14 to 38 fermions held together by gravity

N identical fermions move in the three-dimensional continuum at zero total momentum, with H = Σpᵢ²/2m + Σv(rᵢⱼ) over all pairs and v(r) = −1/r. Units are ħ = m = 1. They have four spin states. Bound the bottom E of the spectrum when these hold 4 + 4 + 4 + 2, 9 + 6 + 2 + 2 or 20 + 15 + 2 + 1 particles.

Bounds are rounded outwards (lower ones down, upper ones up), with each boson energy in the summary rounded up. Gaps come from the printed numbers.

Pairs. At zero total momentum H is the sum over pairs of ap² + v with a = 2/N (Hall–Post), so an even pair is above that operator's lowest even level, and an odd pair above its lowest odd one (0 if there is none). Even pairs outnumber odd ones by at most Σ(column − row) over the Young diagram whose columns are the spin populations.
Stars. H is also half the sum, over each choice of a central particle, of the others moving independently around it in ap² + v with a = 1/(N − 1) (Lévy-Leblond). They must fill its levels by Pauli's rule. Let Fₙ be the sum of the lowest n states; labels such as 1p count the levels within a partial wave. A spin state with n particles then contributes [(N − n)Fₙ + nFₙ₋₁]/2.
Upper bounds come from determinants of oscillator orbitals, the lowest being exp(−r²/2s), filled in the order x, y, z, xx, xy, xz, yy, …. With Q quanta, their internal kinetic energy is (Q + (3/2)(N − 1))/2s, and their potential energy is a sum of Talmi integrals Iₖ, the means of v in the densities r²ᵏ exp(−r²/2s). As v is concave in r², any tangent α + λr² lies above it, and that solvable problem bounds E from the same side (envelope theory).

N = 4 + 4 + 4 + 2. At a = 1/7 the even and odd levels are −7/4 and −7/16. The diagram gives −1, so at least 46 of the 91 pairs are odd, and E ≥ 45 × (−7/4) + 46 × (−7/16) ≥ −98.9. At a = 1/13 the lowest states are at or above −13/4 (1s) and −13/16 (2s, 1p ×3), so E ≥ 15 F₄ + 6 F₃ + 6 F₂ + F₁ = 15 × (−91/16) + 6 × (−39/8) + 6 × (−65/16) + 1 × (−13/4) ≥ −142.2. The determinant has Q = 10 and ⟨H⟩ = 14.75/s + 36I₀ + 40I₁ + 15I₂. At s = 0.274, I₀, I₁, … ≈ −1.5243, −1.0162, −0.81295, so ⟨H⟩ ≈ 53.83 − 107.72 and E ≤ −53.8. The tangent at r = 1.47 has α ≈ −1.0204 and λ ≈ 0.15740, so E ≤ 91α + 29.5√(28λ) ≤ −30.9.

N = 9 + 6 + 2 + 2. At a = 2/19 the even and odd levels are −19/8 and −19/32. The diagram gives −37, so at least 104 of the 171 pairs are odd, and E ≥ 67 × (−19/8) + 104 × (−19/32) ≥ −220.9. At a = 1/18 the lowest states are at or above −9/2 (1s), −9/8 (2s, 1p ×3) and −1/2 (3s, 2p ×3), so E ≥ 5 F₉ + 4.5 F₈ + 6.5 F₆ + 3 F₅ + 17 F₂ + 2 F₁ = 5 × (−11) + 4.5 × (−21/2) + 6.5 × (−19/2) + 3 × (−9) + 17 × (−45/8) + 2 × (−9/2) ≥ −295.7. The determinant has Q = 22 and ⟨H⟩ = 24.5/s + (377/8)I₀ + (1349/16)I₁ − (21/16)I₂ + (579/16)I₃ + (75/16)I₄. At s = 0.257, I₀, I₁, … ≈ −1.5739, −1.0493, −0.83941, −0.71949, −0.63955, so ⟨H⟩ ≈ 95.33 − 190.57 and E ≤ −95.2. The tangent at r = 1.56 has α ≈ −0.96154 and λ ≈ 0.13170, so E ≤ 171α + 49√(38λ) ≤ −54.8.

N = 20 + 15 + 2 + 1. At a = 1/19 the even and odd levels are −19/4 and −19/16. The diagram gives −274, so on average at least 488.5 of the 703 pairs are odd, and E ≥ 214.5 × (−19/4) + 488.5 × (−19/16) ≥ −1599. At a = 1/37 the lowest states are at or above −37/4 (1s), −37/16 (2s, 1p ×3), −37/36 (3s, 2p ×3, 1d ×5) and −37/64 (4s, 3p ×3, 2d ×5), so E ≥ 9 F₂₀ + 10 F₁₉ + 11.5 F₁₅ + 7.5 F₁₄ + 18 F₂ + 19.5 F₁ = 9 × (−999/32) + 10 × (−1961/64) + 11.5 × (−1813/64) + 7.5 × (−111/4) + 18 × (−185/16) + 19.5 × (−37/4) ≥ −1510. The determinant has Q = 76 and ⟨H⟩ ≈ 65.75/s − 344.53/√s. At s = 0.146, ⟨H⟩ ≈ 450.3 − 901.7 and E ≤ −451. The tangent at r = 1.33 has α ≈ −1.128 and λ ≈ 0.2125, so E ≤ 703α + 131.5√(76λ) ≤ −264.

Summary. The first bound puts every pair in the even level. The gap is between the best lower bound and the upper one, relative to the size of the lower bound.
N | no Pauli rule | parity | stars | upper bound | gap
4 + 4 + 4 + 2 | −159.3 | −98.9 | −142.2 | −53.8 | 46% (parity)
9 + 6 + 2 + 2 | −406.2 | −220.9 | −295.7 | −95.2 | 57% (parity)
20 + 15 + 2 + 1 | −3340 | −1599 | −1510 | −451 | 70% (stars)
Subtracting the energy of a Gaussian state of as many bosons proves that antisymmetry costs at least −98.9 + 135.1 = 36.2 for N = 14, −220.9 + 344.7 = 123.8 for N = 19 and −1510 + 2834 = 1324 for N = 38.